Ground state of 14 particles with the inverse-cube repulsion 1/r³ in a 3D quartic trap

14 identical classical particles move in 3 dimensions, each with the energy U = ρ⁴/4 at distance ρ from the centre. Each of the 91 pairs adds v = 1/r³, with r the straight-line distance. Enclose the lowest energy E₀ over all configurations.

Bounds are rounded outwards (lower ones down, upper ones up). Gaps come from the printed bounds.

The tangent in r² at r = 1.9 gives v ≥ 0.36448 − 0.06058r² (rounded outwards). As Σ_pairs r² ≤ 14 Σρ², each particle is left with U − 0.84812ρ² ≥ −0.71931, and E₀ ≥ 23.09.

The best of 600 numerical descents (point group D6d), with its particles grouped by ρ, and with distances and energies from the unrounded positions:
particles | ρ | nearest r | ΣU | Σv within
14 | 1.36 to 1.41 | 1.26 to 1.46 | 13.65 | 18.20
The total, verified and rounded up, gives E₀ ≤ 31.85.

Let K(x, x′) = Σ_m K_m(ρ, ρ′) P_m(cos γ), with Legendre polynomials of the angle γ at the centre. If each K_m is a positive semidefinite form in a few functions of ρ, then Σ_ij K, with i = j included, is a sum of squares. Subtracting it and sharing the one-body terms among the pairs gives E₀ ≥ 91 min [v − 2K(x, x′) + W(x) + W(x′)] with W = [U − K(x, x)]/13. With functions adapted to the trial configuration above, a semidefinite program picks K at sampled positions, and the minimum is then bounded rigorously on small cells, and far out by the growth of U. Its dual, the relaxed optimum, is a pair distribution that no configuration need have. The table gives its (uncertified) particle count and mean ρ. Gaps are relative to 14a|v′(a)| = 21.0, with a = 1.26 the median nearest distance.
functions for m = 0, 1, … | relaxed optimum | lower bound | gap | seconds
2 1 1 | 14 at 1.32 | 26.59 | 25% | 6.4
3 2 1 1 1 | 14 at 1.34 | 30.71 | 5.4% | 5.4
4 2 2 2 1 1 | 14 at 1.39 | 31.61 | 1.1% | 6.2
5 3 3 2 2 2 1 1 | 14 at 1.41 | 31.62 | 1.1% | 6.6
6 4 3 3 3 2 2 1 1 1 1 | 14 at 1.4 | 31.66 | 0.90% | 7.4

A harmonic costs nothing on a thin shell where its own sum vanishes. On the trial's largest row, the unrounded angles give Σ_ij P_m(cos γ) = 0, 0.17, 0, 0.15, 0, 35.21, 44.33, 0.17, 1.22, 2.3 for m = 1 to 10. Of the best kernel's gap of 0.19 (with shares from unrounded values), 25% is the trial's Σ_ij K, led by m = 2 (16%) and m = 4 (5%). Passing from sampled positions to whole cells loses 4%, and the rest is pairs above the minimum.

In all, 31.66 ≤ E₀ ≤ 31.85, a gap of 0.90% against the tangent's 42%.